The fourth electron miniband of a nonpolar GaN/AlGaN superlattice with eight layers in 9.3 nm

At zero in-plane momentum, an electron's envelope u(z) has H = −(d/dz) p (d/dz) + V, with p = (38.1/m) meV nm² for a relative mass m. These model layers repeat without end:

layer | material | d (nm) | V (meV) | m
1 | Al0.5Ga0.5N | 1 | 850 | 0.26
2 | GaN | 2 | 0 | 0.2
3 | Al0.1Ga0.9N | 0.5 | 160 | 0.21
4 | Al0.5Ga0.5N | 1 | 850 | 0.26
5 | GaN | 1.5 | 0 | 0.2
6 | Al0.5Ga0.5N | 0.8 | 850 | 0.26
7 | GaN | 2 | 0 | 0.2
8 | Al0.1Ga0.9N | 0.5 | 160 | 0.21

Enclose miniband 4 for all Bloch vectors, in meV.

All bounds are rounded outwards (lower ones down, upper ones up). Widths, gaps and percentages come from the printed bounds.

A free (Neumann) cut lets u jump, so it can only lower the levels. A hard (Dirichlet) one forces u = 0, and can only raise them. Neither leaves any dependence on the Bloch vector. Cutting all eight interfaces leaves boxes with levels V + p(jπ/d)², from j = 0 if free and j = 1 if hard. Here p ≈ 146.54, 190.50, 181.429, 146.54, 190.50, 146.54, 190.50, 181.429 and pπ²/d² ≈ 1446.3, 470.04, 7162.5, 1446.3, 835.63, 2259.8, 470.04, 7162.5. Rounded outwards, the free levels start 0, 0, 0, 160, 160 and the hard ones 471, 471, 836, 1881, 1881.

Cutting through the middles of layers 1, 4 and 6 leaves three wells.

between layers | lowest free levels ≥ | lowest hard levels ≤
1 and 4 | 145.2, 533.1 | 176.9, 692.3, 1502.8
4 and 6 | 224.8, 843.4 | 341.6, 1377.1
6 and 1 | 140.0, 524.5, 1056.7 | 182.3, 713.5

Sorted, these put miniband 4 in [524.5, 692.3] and miniband 5 above 533.1, which doesn't separate them.

Each level is certified by a count. A layer's solution with end values u and w gives ⟨H − E⟩ = a(u² + w²) − 2buw, where q = √(|E − V|/p), a = pq cot qd and b = pq/sin qd (hyperbolic if E < V). Adding these forms gives an exact Schur complement, a cyclic matrix in which neighbouring interfaces couple by −b (the last by +b if u is antiperiodic). So the levels below E number Σ ⌊qd/π⌋, over layers with E > V, plus that matrix's negative pivots (Wittrick–Williams).

By Floquet theory the bottom of miniband 4 is the fourth antiperiodic level. At E = 558.3, with p and q unrounded in the later columns:

layer | E − V | q | qd | a | b
1 | −291.7 | 1.4109 | 1.411 | 232.909 | 107.244
2 | 558.3 | 1.7119 | 3.424 | 1124.509 | −1170.845
3 | 398.3 | 1.4817 | 0.741 | 293.911 | 398.304
4 | −291.7 | 1.4109 | 1.411 | 232.909 | 107.244
5 | 558.3 | 1.7119 | 2.568 | −504.682 | 600.883
6 | −291.7 | 1.4109 | 1.129 | 255.064 | 149.374
7 | 558.3 | 1.7119 | 3.424 | 1124.509 | −1170.845
8 | 398.3 | 1.4817 | 0.741 | 293.911 | 398.304

From the interface before layer 1, the diagonal is 526.820, 1357.418, 1418.420, 526.820, −271.773, −249.618, 1379.573, 1418.420 and the corner entry 398.304. These rounded entries have pivots 527, 1336, 392, 122, −366, 737, 1349, 0.065, of the same signs as the exact ones, so the count is 2 + 1 = 3 and the bottom is above 558.3.

The top of miniband 4 is the fourth periodic level. At E = 578.4:

layer | E − V | q | qd | a | b
1 | −271.6 | 1.3614 | 1.361 | 227.5516 | 109.4527
2 | 578.4 | 1.7425 | 3.485 | 928.4567 | −986.0107
3 | 418.4 | 1.5186 | 0.759 | 290.2874 | 400.2205
4 | −271.6 | 1.3614 | 1.361 | 227.5516 | 109.4527
5 | 578.4 | 1.7425 | 2.614 | −569.2975 | 659.0030
6 | −271.6 | 1.3614 | 1.089 | 250.4507 | 151.4124
7 | 578.4 | 1.7425 | 3.485 | 928.4567 | −986.0107
8 | 418.4 | 1.5186 | 0.759 | 290.2874 | 400.2205

From the interface before layer 1, the diagonal is 517.8390, 1156.0083, 1218.7441, 517.8390, −341.7459, −318.8468, 1178.9074, 1218.7441 and the corner entry −400.2205. These rounded entries have pivots 518, 1133, 361, 73.6, −505, 542, 1137, −0.050, of the same signs as the exact ones, so the count is 2 + 2 = 4 and the top is below 578.4.

Bisecting on the same count gives the levels for each choice of cut:

cut at | bottom ≥ | top ≤ | excess over the last row's width | time
every interface | 160 | 1881 | 8466% | –
every barrier | 524.5 | 692.3 | 735% | 0.6 s
middle of layer 1 only | 557.8 | 629.6 | 257% | 0.1 s on average
middle of layer 2 only | 280 | 588 | 1433% | –
middle of layer 3 only | 535.4 | 603.1 | 237% | –
middle of layer 4 only | 546.4 | 583.4 | 84% | –
middle of layer 5 only | 280 | 630 | 1642% | –
middle of layer 6 only | 537.8 | 584.8 | 134% | –
middle of layer 7 only | 293 | 620 | 1528% | –
middle of layer 8 only | 556.1 | 603.0 | 133% | –
no cut | 558.31 | 578.40 | – | 0.1 s

The free cut in layer 6 loses about 21 at the bottom. Adding γu² just after it and subtracting γu² just before it changes nothing in the uncut crystal, but makes the bound 553.16 at γ = 95, 558.31 at γ = 190 and 460.00 at γ = 380 meV nm. These γ are chosen from the uncut crystal's edge state, as about half, once and twice its p(du/dz)/u ≈ 189 there.

With no cut, the bottom is also at most 558.32 and the top at least 578.39, so the width lies in [20.07, 20.09]. Miniband 3 ends in [279.79, 279.80], so the gap below lies in [278.51, 278.53]. Miniband 5 starts in [629.58, 629.59], so the gap above lies in [51.18, 51.20].